Is there a gap in a qutrit chain with the moves 02 ↔ 20 and 12 ↔ 21?

Each site of an infinite chain has the states |0⟩, |1⟩, |2⟩, and H = Σhᵢ, where hᵢ acts on 2 consecutive sites as P₁ + P₂ + P₃, with orthogonal projectors on
P₁: |02⟩ − 3|20⟩
P₂: 3|12⟩ − |21⟩
P₃: the span of |10⟩, |22⟩
Bound Δ, the infimum of the positive spectrum over all finite defects and domain walls between zero-energy states.

All bounds are rounded outwards (lower ones down, upper ones up). The percentage after “at least” comes from the printed bounds, and is rounded down.

The moves conserve the counts N(1) and N(2). Up to period 3, the repeating patterns on which no term acts are 0 and 1.

Upper bounds. H maps a finite defect in such patterns only to other shapes and positions of it, and any positive level among these is at least Δ (z is the Bloch phase per step, tried at ±1). A search of hundreds of defects for low levels gave these examples:
- …111 000… cannot move. On it H = 1.
- …000 2 000… only hops, in steps of 1. On it 10H = 10 − 3z − 3z⁻¹. At z = 1 this is 2/5.

On 3 sites, h₁+h₂ splits the strings on which it acts into connected classes:
002 020 200 (and 1 more with this spectrum): [[1,−3,0], [−3,10,−3], [0,−3,9]]/10, eigenvalues 0, 7/10, 13/10
010 (and 3 more with this spectrum): 1
012 021 201: [[9,−3,0], [−3,2,−3], [0,−3,9]]/10, eigenvalues 0, 9/10, 11/10
022 202 220 (and 1 more with this spectrum): [[11,−3,0], [−3,10,−3], [0,−3,19]]/10, eigenvalues 7/10, 13/10, 2
102 120 210: [[11,−3,0], [−3,18,−3], [0,−3,11]]/10, eigenvalues 9/10, 11/10, 2
222: 2

Lower bounds. Let εₘ be the least nonzero level of m consecutive terms with open ends. Terms more than 1 apart commute, so their products are ≥ 0, and ‖h‖ ≤ 1. Squaring the block and adding its translates, as Knabe did, then gives Δ ≥ (mεₘ − 1)/(m − 1). A semidefinite program also finds a γ for which H² − γH splits into positive m-term pieces and positive distant products, so Δ ≥ γ.
m | largest matrix | εₘ ≥ | in the class of | Knabe | unknowns in the program | γ | seconds
2 | 3 | 7/10 | 002 | 2/5 | 4 | 0.400000 | 0.05
3 | 6 | 0.5757 | 0002 | 0.363 | – | not run | 0.02
4 | 10 | 0.5145 | 00002 | 0.352 | – | not run | 0.03
5 | 20 | 0.4803 | 000002 | 0.350 | – | not run | 0.09
6 | 35 | 0.4594 | 0000002 | 0.351 | – | not run | 0.2
7 | 70 | 0.4456 | 00000002 | 0.3532 | – | not run | 0.5

A short certificate, checked exactly, is M = {h₁,h₂} + (3/10)h₁ + (3/10)h₂ ≥ 0, with h² = h. The anticommutators have total weight 1 at distance 1, as in H², and farther terms commute and have products ≥ 0. So the translates of M add up to at most H² − (2/5)H, and Δ ≥ 2/5. On each class of connected states on which a term acts, M is
002 020 200 (and 1 more with this spectrum): [[3,−12,9], [−12,48,−36], [9,−36,27]]/100, eigenvalues 0 (×2), 39/50
010 (and 3 more with this spectrum): 3/10
012 021 201: [[27,−12,9], [−12,8,−12], [9,−12,27]]/100, eigenvalues 0, 9/50, 11/25
022 202 220 (and 1 more with this spectrum): [[53,−42,9], [−42,48,−66], [9,−66,237]]/100, eigenvalues 0, 39/50, 13/5
102 120 210: [[53,−66,9], [−66,216,−66], [9,−66,53]]/100, eigenvalues 9/50, 11/25, 13/5
222: 13/5

The certificate meets the last defect's level, so Δ = 2/5 exactly. The level ε₇ exceeds Δ by at least 11%.